What an optimal T2′ certificate looks like

Example 1: digermane, in 6-31G*

Digermane (Ge₂H₆, SMILES [GeH3][GeH3], with its heavy atoms numbered from the left). Its nuclei are fixed at these points, in Å:
Ge1 0 1.182 0
Ge2 0 −1.182 0
H3 0.688 1.772 −1.192
H4 0.688 1.772 1.192
H5 −1.377 1.772 0
H6 −0.688 −1.772 −1.192
H7 −0.688 −1.772 1.192
H8 1.377 −1.772 0
We keep 14 electrons in 48 localized RHF/6-31G* orbitals, and freeze 56 core electrons. Filled in Hartree–Fock: 1 = σ(Ge1–Ge2), 2 = σ(Ge1–H3), 3 = σ(Ge1–H4), 4 = σ(Ge1–H5), 5 = σ(Ge2–H6), 6 = σ(Ge2–H7), 7 = σ(Ge2–H8). Empty: 8 = σ*(Ge1–Ge2), 9 = σ*(Ge1–H3), 10 = σ*(Ge1–H4), 11 = σ*(Ge1–H5), 12 = σ*(Ge2–H6), 13 = σ*(Ge2–H7), 14 = σ*(Ge2–H8). Outer (empty, and beyond the valence shells): 15–28 = s, px, py, pz, dxy, dyz, dz², dxz, dx²−y², dxy′, dyz′, dz²′, dxz′, dx²−y²′ on Ge1; 29–42 = s, px, py, pz, dxy, dyz, dz², dxz, dx²−y², dxy′, dyz′, dz²′, dxz′, dx²−y²′ on Ge2; 43 = s on H3; 44 = s on H4; 45 = s on H5; 46 = s on H6; 47 = s on H7; 48 = s on H8.

H is the Hamiltonian in these orbitals, defined by its integrals rounded to doubles, and E₀ is its lowest singlet energy, in this finite basis and not the continuum. Energies are in millihartree, measured from the Hartree–Fock energy, rounded to −4153.61816 hartree. Hartree–Fock means the solution that our iterations reach, which need not be the lowest. Bounds are proved, rounding errors included, and other numbers are only computed. The bounds are rounded outwards, and the windows between them come from the printed numbers. A solve can stop short of its optimum, usually by under 0.1 millihartree, so two solves of the same program can differ slightly.

A lower bound L comes from a semidefinite program that writes H − L as a sum of squares, plus terms that vanish at this electron number and spin. The P, Q and G conditions supply the squares O†O in which O is a sum of terms a_p a_q (P), of terms a†_p a†_q (Q), or of terms a†_p a_q and a constant (G). The T2′ condition supplies (C + u)†(C + u) + (C + v)(C + v)†, whose three-body parts cancel. Here C is a sum of cubic terms a†_p a_q a_r, and u and v are sums of single annihilators. We use the doublet part of T2′, in which C has spin ½ and is a sum of terms E_pq a_r, where E_pq = a†_p↑ a_q↑ + a†_p↓ a_q↓. The dual program minimizes the energy over one- and two-electron density matrices that give the vanishing terms a zero mean and no allowed square a negative one. No real state need have these relaxed density matrices. A square's mean is a quadratic form in its coefficients, so each condition says that this form's matrix has no negative eigenvalue. To write it, we normal-order the terms with respect to Hartree–Fock, and count distinct products of spin-orbital operators as orthonormal.

An upper bound comes from a trial state, for which we try two or more choices of orbitals and starting point, suggested by a rough solve with T2′, and keep the most promising. Apart from the bound, we compute the state's second-order perturbation correction, from a random sample of its terms if there are too many to sum. After the rough solve, each solve starts near the trial state's density matrices or from an earlier solution, so a relaxed value that hardly affects the lower bound can stay too close to the trial state's.

A selected-CI trial state of about 1 million determinants in natural orbitals gives E₀ ≤ −198.0, and second-order perturbation theory would lower its energy by 7.4. P, Q and G give E₀ ≥ −267.4, so the window between the bounds is 69.4 wide. Adding T2′ gives E₀ ≥ −207.9, a window of 9.9.

Where the energy is. The pair energy of two occupied orbitals is the mean of the terms of H that move an electron from each into the empty orbitals.
pair (a selection) | in the trial state | relaxed, with P, Q and G | relaxed, with T2′ too
1,1: σ(Ge1–Ge2), σ(Ge1–Ge2) | −16.2 | −24.7 | −17.0
1,4: σ(Ge1–Ge2), σ(Ge1–H5) | −5.1 | −7.5 | −5.6
3,7: σ(Ge1–H4), σ(Ge2–H8) | −0.3 | −0.4 | −0.4
4,7: σ(Ge1–H5), σ(Ge2–H8) | −0.5 | −0.9 | −0.5
5,7: σ(Ge2–H6), σ(Ge2–H8) | −4.5 | −6.8 | −5.0
7,7: σ(Ge2–H8), σ(Ge2–H8) | −18.1 | −24.0 | −19.4

Where the slack is. The certificate isn't unique, since a conserved quantity such as N̂ times an annihilator can be moved between C and u and v. We move all of those out of C, which makes its coefficients traceless. A block's weight is the sum of its squared coefficients, its rank counts its orthogonal squares that weigh over 1 millihartree, and its slack is the mean of its squares in the trial state. The slacks add up to the window, apart from rounding. A spin multiplet of squares counts once in the rank, and in full in the weight. With T2′, the ranks can depend on how many squares our solver starts with, and need not be what the optimum requires. With P, Q and G alone:
block | rank | weight | slack
singlet P | 869 | 98000 | 11.87
triplet P | 703 | 160000 | 10.80
singlet Q | 10 | 1400 | 4.80
triplet Q | 0 | under 1 | 0.00
singlet G | 343 | 66000 | 30.93
triplet G | 211 | 46000 | 10.94
With T2′:
block | rank | weight | slack
singlet P | 192 | 14000 | 0.48
triplet P | 170 | 13000 | 0.02
singlet Q | 2 | 64 | 0.03
triplet Q | 0 | under 1 | 0.00
singlet G | 67 | 2000 | 0.55
triplet G | 59 | 570 | 0.00
T2′ | 52 | 120000 | 8.74

Dressed annihilators. The Hartree–Fock state is annihilated by a_s if s is empty and by a†_s if s is filled. So call a_s the leading term of s, in u if s is empty and in v if it is filled. Let Z be the Gram matrix of the T2′ squares' coefficients, shared equally between the two spins, and let W be its block on the leading terms. Column s of Z W⁻¹ defines a square τ_s with the coefficient 1 on the leading term of s and 0 on the other leading terms. With no repulsion, W could be f − μ on the empty orbitals and μ − f on the filled ones, for the Fock matrix f and a Fermi level μ. The table compares them, for the valence orbitals and one outer orbital of each type. It then gives, in thousandths, the trial state's mean of the leading term's square alone (n_s or 1 − n_s, for one spin), its mean of τ_s, and the mean of τ_s at the relaxed density matrices of P, Q and G, where a negative value is a violation. We start the solver with each W_ss near |f_ss − μ|. We stop it once the bound has settled, so a W_ss that hardly affects the bound can still be well off its optimal value.
orbital (a selection) | f_ss | W_ss | leading term alone | τ_s | τ_s, relaxed
1 σ(Ge1–Ge2) | −530 | 285 | 23.2 | 1.06 | −12.3
2 σ(Ge1–H3) | −540 | 312 | 17.3 | 0.84 | −7.3
3 σ(Ge1–H4) | −540 | 312 | 17.3 | 0.84 | −7.3
4 σ(Ge1–H5) | −540 | 312 | 17.4 | 0.83 | −7.3
5 σ(Ge2–H6) | −540 | 312 | 17.3 | 0.84 | −7.3
6 σ(Ge2–H7) | −540 | 312 | 17.3 | 0.84 | −7.3
7 σ(Ge2–H8) | −540 | 312 | 17.4 | 0.83 | −7.3
8 σ*(Ge1–Ge2) | 246 | 147 | 11.3 | 0.63 | −7.1
9 σ*(Ge1–H3) | 423 | 306 | 12.1 | 0.46 | −4.6
10 σ*(Ge1–H4) | 423 | 306 | 12.1 | 0.45 | −4.6
11 σ*(Ge1–H5) | 423 | 306 | 12.2 | 0.43 | −4.6
12 σ*(Ge2–H6) | 423 | 306 | 12.2 | 0.45 | −4.6
13 σ*(Ge2–H7) | 423 | 306 | 12.1 | 0.46 | −4.6
14 σ*(Ge2–H8) | 423 | 305 | 12.2 | 0.43 | −4.6
15 outer s(Ge1) | 396 | 342 | 0.7 | 0.09 | −0.2
16 outer px(Ge1) | 289 | 243 | 1.4 | 0.15 | 0.1
19 outer dxy(Ge1) | 1903 | 1710 | 1.8 | 0.13 | −1.1
43 outer s(H3) | 1052 | 911 | 1.2 | 0.11 | 0.0

Off the diagonal:
orbitals (a selection) | f_st | W_st
1,3 (occupied) | −71 | 59
5,6 (occupied) | −67 | 59
4,7 (occupied) | 17 | −14
33,38 (empty) | −1443 | −1378
36,41 (empty) | −1427 | −1361
35,40 (empty) | −1416 | −1352
37,42 (empty) | −1394 | −1333

Double excitations. If the state has the amplitude t on the excitation i↑ j↓ → a↑ b↓, then to first order τ_a needs the term −t E_bj a_i and τ_i the term t E_jb a_a, in order to vanish on it. First-order perturbation theory with the diagonal of f gives t = −(ai|bj)/Δ, where Δ = f_aa + f_bb − f_ii − f_jj. The trial state's counterpart is ⟨a†_a↑ a†_b↓ a_j↓ a_i↑⟩.
i,j → a,b (a selection) | (ai|bj) | Δ | first-order t | trial state | coefficient in τ_a | in τ_i
1,1 → 8,8: σ(Ge1–Ge2), σ(Ge1–Ge2) → σ*(Ge1–Ge2), σ*(Ge1–Ge2) | 69 | 1552 | −0.044 | −0.059 | 0.065 | −0.059
1,1 → 13,13: σ(Ge1–Ge2), σ(Ge1–Ge2) → σ*(Ge2–H7), σ*(Ge2–H7) | 16 | 1906 | −0.008 | −0.012 | 0.013 | −0.014
2,2 → 8,8: σ(Ge1–H3), σ(Ge1–H3) → σ*(Ge1–Ge2), σ*(Ge1–Ge2) | 13 | 1572 | −0.008 | −0.010 | 0.010 | −0.011
2,2 → 10,10: σ(Ge1–H3), σ(Ge1–H3) → σ*(Ge1–H4), σ*(Ge1–H4) | 16 | 1926 | −0.008 | −0.010 | 0.009 | −0.012
3,3 → 9,9: σ(Ge1–H4), σ(Ge1–H4) → σ*(Ge1–H3), σ*(Ge1–H3) | 16 | 1926 | −0.008 | −0.010 | 0.009 | −0.012
4,4 → 9,9: σ(Ge1–H5), σ(Ge1–H5) → σ*(Ge1–H3), σ*(Ge1–H3) | 16 | 1926 | −0.008 | −0.010 | 0.009 | −0.012
4,4 → 11,8: σ(Ge1–H5), σ(Ge1–H5) → σ*(Ge1–H5), σ*(Ge1–Ge2) | 10 | 1749 | −0.006 | −0.010 | 0.010 | −0.012
5,5 → 12,8: σ(Ge2–H6), σ(Ge2–H6) → σ*(Ge2–H6), σ*(Ge1–Ge2) | −10 | 1749 | 0.006 | 0.010 | −0.010 | 0.012
5,5 → 12,12: σ(Ge2–H6), σ(Ge2–H6) → σ*(Ge2–H6), σ*(Ge2–H6) | 117 | 1926 | −0.061 | −0.083 | 0.081 | −0.073
5,5 → 13,13: σ(Ge2–H6), σ(Ge2–H6) → σ*(Ge2–H7), σ*(Ge2–H7) | 16 | 1926 | −0.008 | −0.010 | 0.009 | −0.012
5,5 → 46,46: σ(Ge2–H6), σ(Ge2–H6) → outer s(H6), outer s(H6) | 73 | 3184 | −0.023 | −0.023 | 0.028 | −0.015
6,6 → 8,13: σ(Ge2–H7), σ(Ge2–H7) → σ*(Ge1–Ge2), σ*(Ge2–H7) | −10 | 1749 | 0.006 | 0.010 | −0.009 | 0.011
6,6 → 14,14: σ(Ge2–H7), σ(Ge2–H7) → σ*(Ge2–H8), σ*(Ge2–H8) | 16 | 1926 | −0.008 | −0.010 | 0.009 | −0.012
6,6 → 47,47: σ(Ge2–H7), σ(Ge2–H7) → outer s(H7), outer s(H7) | 73 | 3184 | −0.023 | −0.023 | 0.028 | −0.015
7,7 → 12,12: σ(Ge2–H8), σ(Ge2–H8) → σ*(Ge2–H6), σ*(Ge2–H6) | 16 | 1926 | −0.008 | −0.010 | 0.009 | −0.012
7,7 → 14,14: σ(Ge2–H8), σ(Ge2–H8) → σ*(Ge2–H8), σ*(Ge2–H8) | 117 | 1926 | −0.061 | −0.084 | 0.081 | −0.073
7,7 → 48,48: σ(Ge2–H8), σ(Ge2–H8) → outer s(H8), outer s(H8) | 73 | 3186 | −0.023 | −0.023 | 0.028 | −0.015

Other terms. These are the largest coefficients of E_pq a_r in some of the τ_s. Before each we give the integral (sr|pq), to which its product with a†_s contributes.

τ_5, led by σ(Ge2–H6):
p,q,r | (sr|pq) | coefficient
46,46,5: outer s(H6), outer s(H6), σ(Ge2–H6) | 481 | −0.26
46,46,12: outer s(H6), outer s(H6), σ*(Ge2–H6) | −144 | 0.19
12,12,5: σ*(Ge2–H6), σ*(Ge2–H6), σ(Ge2–H6) | 486 | −0.18
5,5,5: σ(Ge2–H6), σ(Ge2–H6), σ(Ge2–H6) | 563 | −0.14
46,12,46: outer s(H6), σ*(Ge2–H6), outer s(H6) | −72 | 0.13
12,12,12: σ*(Ge2–H6), σ*(Ge2–H6), σ*(Ge2–H6) | −79 | 0.11
5,5,12: σ(Ge2–H6), σ(Ge2–H6), σ*(Ge2–H6) | −91 | 0.11
46,12,12: outer s(H6), σ*(Ge2–H6), σ*(Ge2–H6) | −68 | 0.11

τ_12, led by σ*(Ge2–H6):
p,q,r | (sr|pq) | coefficient
46,46,5: outer s(H6), outer s(H6), σ(Ge2–H6) | −144 | −0.10
5,5,5: σ(Ge2–H6), σ(Ge2–H6), σ(Ge2–H6) | −91 | −0.09
12,5,5: σ*(Ge2–H6), σ(Ge2–H6), σ(Ge2–H6) | 117 | 0.08
12,5,12: σ*(Ge2–H6), σ(Ge2–H6), σ*(Ge2–H6) | −79 | −0.08
5,5,12: σ(Ge2–H6), σ(Ge2–H6), σ*(Ge2–H6) | 486 | 0.07
46,5,46: outer s(H6), σ(Ge2–H6), outer s(H6) | −72 | −0.07
46,46,12: outer s(H6), outer s(H6), σ*(Ge2–H6) | 435 | 0.06
46,5,12: outer s(H6), σ(Ge2–H6), σ*(Ge2–H6) | −87 | −0.05

τ_14, led by σ*(Ge2–H8):
p,q,r | (sr|pq) | coefficient
48,48,7: outer s(H8), outer s(H8), σ(Ge2–H8) | −144 | −0.10
7,7,7: σ(Ge2–H8), σ(Ge2–H8), σ(Ge2–H8) | −91 | −0.09
14,7,7: σ*(Ge2–H8), σ(Ge2–H8), σ(Ge2–H8) | 117 | 0.08
14,7,14: σ*(Ge2–H8), σ(Ge2–H8), σ*(Ge2–H8) | −79 | −0.08
7,7,14: σ(Ge2–H8), σ(Ge2–H8), σ*(Ge2–H8) | 486 | 0.07
48,7,48: outer s(H8), σ(Ge2–H8), outer s(H8) | −72 | −0.06
48,48,14: outer s(H8), outer s(H8), σ*(Ge2–H8) | 435 | 0.06
48,7,14: outer s(H8), σ(Ge2–H8), σ*(Ge2–H8) | −87 | −0.05

τ_23, led by outer dx²−y²(Ge1):
p,q,r | (sr|pq) | coefficient
28,23,23: outer dx²−y²′(Ge1), outer dx²−y²(Ge1), outer dx²−y²(Ge1) | −163 | −0.04
23,23,23: outer dx²−y²(Ge1), outer dx²−y²(Ge1), outer dx²−y²(Ge1) | 639 | 0.03
1,1,1: σ(Ge1–Ge2), σ(Ge1–Ge2), σ(Ge1–Ge2) | −42 | −0.03
26,21,23: outer dz²′(Ge1), outer dz²(Ge1), outer dx²−y²(Ge1) | −149 | −0.03
27,22,23: outer dxz′(Ge1), outer dxz(Ge1), outer dx²−y²(Ge1) | −151 | −0.03
25,20,23: outer dyz′(Ge1), outer dyz(Ge1), outer dx²−y²(Ge1) | −152 | −0.03
19,19,23: outer dxy(Ge1), outer dxy(Ge1), outer dx²−y²(Ge1) | 617 | 0.03
24,19,23: outer dxy′(Ge1), outer dxy(Ge1), outer dx²−y²(Ge1) | −157 | −0.03

How the squares rebuild H. The term a†_s↑ a†_p↓ a_q↓ a_r↑ has the coefficient (sr|pq) in H. The T2′ squares supply it through products of a cubic term with a single operator from u or v, which can carry any of the four indices, and through products of two cubic terms. Up to rounding, the parts in each row add up to the integral.
integral (a selection) | value | single s | single r | single p | single q | two cubic terms | P | Q and G
(3,44|3,44) | 73 | 5 | 25 | 5 | 25 | 1 | 11 | 1
(4,11|4,11) | 117 | 22 | 28 | 22 | 28 | −1 | 13 | 4
(4,11|45,11) | −68 | −27 | −8 | −9 | −11 | 2 | −16 | 0
(4,45|11,45) | −72 | −12 | −29 | −1 | −23 | 1 | −8 | 0
(22,27|22,27) | 106 | 2 | 43 | 2 | 43 | 8 | 8 | 0
(37,42|37,42) | 105 | 3 | 42 | 3 | 42 | 8 | 7 | −1

Example 2: digermane with its H3–Ge1–Ge2–H6 dihedral at 180°, in 6-31G

The definitions and methods carry over from above, with every symbol now referring to this example.

Digermane (Ge₂H₆, SMILES [GeH3][GeH3], with its heavy atoms numbered from the left), turned about its Ge1–Ge2 bond so that the dihedral H3–Ge1–Ge2–H6 is 180° (from 60°). Its nuclei are fixed at these points, in Å:
Ge1 0 1.182 0
Ge2 0 −1.182 0
H3 −1.377 1.772 0
H4 0.688 1.772 −1.192
H5 0.688 1.772 1.192
H6 1.377 −1.772 0
H7 −0.688 −1.772 −1.192
H8 −0.688 −1.772 1.192
We keep 14 electrons in 38 localized RHF/6-31G orbitals, and freeze 56 core electrons. Filled in Hartree–Fock: 1 = σ(Ge1–Ge2), 2 = σ(Ge1–H3), 3 = σ(Ge1–H4), 4 = σ(Ge1–H5), 5 = σ(Ge2–H6), 6 = σ(Ge2–H7), 7 = σ(Ge2–H8). Empty: 8 = σ*(Ge1–Ge2), 9 = σ*(Ge1–H3), 10 = σ*(Ge1–H4), 11 = σ*(Ge1–H5), 12 = σ*(Ge2–H6), 13 = σ*(Ge2–H7), 14 = σ*(Ge2–H8). Outer (empty, and beyond the valence shells): 15–23 = s, px, py, pz, dxy, dyz, dz², dxz, dx²−y² on Ge1; 24–32 = s, px, py, pz, dxy, dyz, dz², dxz, dx²−y² on Ge2; 33 = s on H3; 34 = s on H4; 35 = s on H5; 36 = s on H6; 37 = s on H7; 38 = s on H8.

Energies are in millihartree, measured from the Hartree–Fock energy, rounded to −4153.49345 hartree.

A selected-CI trial state of about 1.3 million determinants in localized orbitals gives E₀ ≤ −149.1, and second-order perturbation theory would lower its energy by 1.0. P, Q and G give E₀ ≥ −195.5, so the window between the bounds is 46.4 wide. Adding T2′ gives E₀ ≥ −151.4, a window of 2.3.

Where the energy is.
pair (a selection) | in the trial state | relaxed, with P, Q and G | relaxed, with T2′ too
1,1: σ(Ge1–Ge2), σ(Ge1–Ge2) | −9.4 | −14.2 | −9.6
1,2: σ(Ge1–Ge2), σ(Ge1–H3) | −3.0 | −4.8 | −3.1
2,5: σ(Ge1–H3), σ(Ge2–H6) | −0.3 | −0.5 | −0.3
3,5: σ(Ge1–H4), σ(Ge2–H6) | −0.2 | −0.3 | −0.2
5,5: σ(Ge2–H6), σ(Ge2–H6) | −16.6 | −19.9 | −16.8
5,7: σ(Ge2–H6), σ(Ge2–H8) | −2.6 | −4.2 | −2.7

Where the slack is. With P, Q and G alone:
block | rank | weight | slack
singlet P | 500 | 60000 | 5.75
triplet P | 396 | 120000 | 6.20
singlet Q | 16 | 1500 | 3.96
triplet Q | 0 | under 1 | 0.00
singlet G | 219 | 49000 | 22.01
triplet G | 128 | 36000 | 8.37
With T2′:
block | rank | weight | slack
singlet P | 177 | 22000 | 0.05
triplet P | 154 | 30000 | 0.01
singlet Q | 2 | 190 | 0.03
triplet Q | 0 | under 1 | 0.00
singlet G | 22 | 1800 | 0.11
triplet G | 15 | 520 | 0.00
T2′ | 39 | 92000 | 1.96

Dressed annihilators.
orbital (a selection) | f_ss | W_ss | leading term alone | τ_s | τ_s, relaxed
1 σ(Ge1–Ge2) | −530 | 270 | 15.5 | 0.36 | −9.7
2 σ(Ge1–H3) | −542 | 300 | 15.6 | 0.23 | −6.4
3 σ(Ge1–H4) | −542 | 300 | 15.6 | 0.23 | −6.4
4 σ(Ge1–H5) | −542 | 300 | 15.6 | 0.23 | −6.4
5 σ(Ge2–H6) | −542 | 300 | 15.6 | 0.23 | −6.4
6 σ(Ge2–H7) | −542 | 300 | 15.6 | 0.23 | −6.4
7 σ(Ge2–H8) | −542 | 300 | 15.6 | 0.23 | −6.4
8 σ*(Ge1–Ge2) | 233 | 167 | 11.5 | 0.30 | −9.6
9 σ*(Ge1–H3) | 413 | 322 | 13.0 | 0.15 | −5.4
10 σ*(Ge1–H4) | 414 | 323 | 13.0 | 0.15 | −5.4
11 σ*(Ge1–H5) | 414 | 323 | 13.0 | 0.15 | −5.4
12 σ*(Ge2–H6) | 413 | 322 | 13.0 | 0.15 | −5.4
13 σ*(Ge2–H7) | 414 | 323 | 13.0 | 0.15 | −5.4
14 σ*(Ge2–H8) | 414 | 323 | 13.0 | 0.15 | −5.4
15 outer s(Ge1) | 360 | 320 | 0.8 | 0.04 | −0.2
16 outer px(Ge1) | 284 | 261 | 1.6 | 0.06 | 0.0
19 outer dxy(Ge1) | 3282 | 3052 | 0.1 | 0.00 | 0.0
33 outer s(H3) | 1068 | 925 | 1.3 | 0.02 | 0.0

Off the diagonal:
orbitals (a selection) | f_st | W_st
1,3 (occupied) | −72 | 61
6,7 (occupied) | −69 | 60
2,5 (occupied) | 17 | −15
14,38 (empty) | 336 | 274
12,25 (empty) | −105 | −84
8,26 (empty) | 103 | 80
16,33 (empty) | 101 | 101

Double excitations.
i,j → a,b (a selection) | (ai|bj) | Δ | first-order t | trial state | coefficient in τ_a | in τ_i
1,1 → 8,8: σ(Ge1–Ge2), σ(Ge1–Ge2) → σ*(Ge1–Ge2), σ*(Ge1–Ge2) | 71 | 1526 | −0.047 | −0.069 | 0.069 | −0.064
1,1 → 8,17: σ(Ge1–Ge2), σ(Ge1–Ge2) → σ*(Ge1–Ge2), outer py(Ge1) | 17 | 1581 | −0.011 | −0.010 | 0.012 | −0.007
1,1 → 12,12: σ(Ge1–Ge2), σ(Ge1–Ge2) → σ*(Ge2–H6), σ*(Ge2–H6) | 16 | 1886 | −0.008 | −0.011 | 0.012 | −0.012
1,2 → 8,16: σ(Ge1–Ge2), σ(Ge1–H3) → σ*(Ge1–Ge2), outer px(Ge1) | 11 | 1589 | −0.007 | −0.009 | 0.009 | −0.009
1,2 → 9,9: σ(Ge1–Ge2), σ(Ge1–H3) → σ*(Ge1–H3), σ*(Ge1–H3) | −7 | 1898 | 0.004 | 0.010 | −0.012 | 0.007
2,2 → 8,9: σ(Ge1–H3), σ(Ge1–H3) → σ*(Ge1–Ge2), σ*(Ge1–H3) | 10 | 1730 | −0.006 | −0.010 | 0.007 | −0.012
2,2 → 9,9: σ(Ge1–H3), σ(Ge1–H3) → σ*(Ge1–H3), σ*(Ge1–H3) | 122 | 1910 | −0.064 | −0.094 | 0.086 | −0.079
2,2 → 16,16: σ(Ge1–H3), σ(Ge1–H3) → outer px(Ge1), outer px(Ge1) | 15 | 1652 | −0.009 | −0.011 | 0.013 | −0.010
2,2 → 16,33: σ(Ge1–H3), σ(Ge1–H3) → outer px(Ge1), outer s(H3) | −13 | 2436 | 0.005 | 0.010 | −0.007 | 0.007
3,3 → 34,34: σ(Ge1–H4), σ(Ge1–H4) → outer s(H4), outer s(H4) | 74 | 3220 | −0.023 | −0.025 | 0.023 | −0.012
4,3 → 10,11: σ(Ge1–H5), σ(Ge1–H4) → σ*(Ge1–H4), σ*(Ge1–H5) | 9 | 1912 | −0.005 | −0.011 | 0.009 | −0.009
4,4 → 18,18: σ(Ge1–H5), σ(Ge1–H5) → outer pz(Ge1), outer pz(Ge1) | 12 | 1652 | −0.007 | −0.009 | 0.010 | −0.008
4,4 → 18,35: σ(Ge1–H5), σ(Ge1–H5) → outer pz(Ge1), outer s(H5) | 11 | 2436 | −0.005 | −0.009 | 0.006 | −0.006
5,7 → 12,12: σ(Ge2–H6), σ(Ge2–H8) → σ*(Ge2–H6), σ*(Ge2–H6) | −7 | 1910 | 0.004 | 0.010 | −0.011 | 0.006
6,6 → 14,14: σ(Ge2–H7), σ(Ge2–H7) → σ*(Ge2–H8), σ*(Ge2–H8) | 17 | 1912 | −0.009 | −0.009 | 0.009 | −0.009

Other terms.

τ_8, led by σ*(Ge1–Ge2):
p,q,r | (sr|pq) | coefficient
29,29,1: outer dyz(Ge2), outer dyz(Ge2), σ(Ge1–Ge2) | −114 | −0.17
19,19,1: outer dxy(Ge1), outer dxy(Ge1), σ(Ge1–Ge2) | 114 | 0.17
20,20,1: outer dyz(Ge1), outer dyz(Ge1), σ(Ge1–Ge2) | 114 | 0.17
28,28,1: outer dxy(Ge2), outer dxy(Ge2), σ(Ge1–Ge2) | −114 | −0.17
32,32,1: outer dx²−y²(Ge2), outer dx²−y²(Ge2), σ(Ge1–Ge2) | −113 | −0.16
23,23,1: outer dx²−y²(Ge1), outer dx²−y²(Ge1), σ(Ge1–Ge2) | 113 | 0.16
21,21,1: outer dz²(Ge1), outer dz²(Ge1), σ(Ge1–Ge2) | 111 | 0.15
30,30,1: outer dz²(Ge2), outer dz²(Ge2), σ(Ge1–Ge2) | −111 | −0.15

τ_18, led by outer pz(Ge1):
p,q,r | (sr|pq) | coefficient
4,4,4: σ(Ge1–H5), σ(Ge1–H5), σ(Ge1–H5) | −40 | −0.03
3,3,3: σ(Ge1–H4), σ(Ge1–H4), σ(Ge1–H4) | 40 | 0.03
34,10,10: outer s(H4), σ*(Ge1–H4), σ*(Ge1–H4) | 10 | 0.03
8,1,29: σ*(Ge1–Ge2), σ(Ge1–Ge2), outer dyz(Ge2) | 0 | 0.03
35,11,11: outer s(H5), σ*(Ge1–H5), σ*(Ge1–H5) | −10 | −0.03
11,4,18: σ*(Ge1–H5), σ(Ge1–H5), outer pz(Ge1) | 11 | −0.03
10,3,18: σ*(Ge1–H4), σ(Ge1–H4), outer pz(Ge1) | 11 | −0.03
35,4,35: outer s(H5), σ(Ge1–H5), outer s(H5) | 4 | 0.02

τ_25, led by outer px(Ge2):
p,q,r | (sr|pq) | coefficient
5,5,5: σ(Ge2–H6), σ(Ge2–H6), σ(Ge2–H6) | −46 | −0.04
36,12,12: outer s(H6), σ*(Ge2–H6), σ*(Ge2–H6) | −11 | −0.04
8,1,19: σ*(Ge1–Ge2), σ(Ge1–Ge2), outer dxy(Ge1) | 0 | 0.03
12,5,25: σ*(Ge2–H6), σ(Ge2–H6), outer px(Ge2) | 11 | −0.03
36,5,36: outer s(H6), σ(Ge2–H6), outer s(H6) | 5 | 0.03
36,12,36: outer s(H6), σ*(Ge2–H6), outer s(H6) | 2 | −0.03
36,36,12: outer s(H6), outer s(H6), σ*(Ge2–H6) | −40 | −0.02
14,7,25: σ*(Ge2–H8), σ(Ge2–H8), outer px(Ge2) | 10 | −0.02

How the squares rebuild H.
integral (a selection) | value | single s | single r | single p | single q | two cubic terms | P | Q and G
(1,2|1,2) | 9 | −1 | −3 | −1 | −3 | −3 | 0 | 19
(1,8|1,8) | 71 | 15 | 13 | 15 | 13 | 6 | 4 | 6
(2,9|33,9) | −74 | −36 | −15 | −10 | −11 | 2 | −4 | 0
(2,33|9,33) | −75 | −11 | −32 | −1 | −25 | 1 | −7 | 0
(3,10|3,10) | 122 | 23 | 30 | 23 | 30 | −1 | 9 | 8
(12,36|12,36) | 92 | 1 | 16 | 1 | 16 | 4 | 54 | 0
(28,30|28,30) | 39 | −3 | −3 | −3 | −3 | 0 | 51 | 0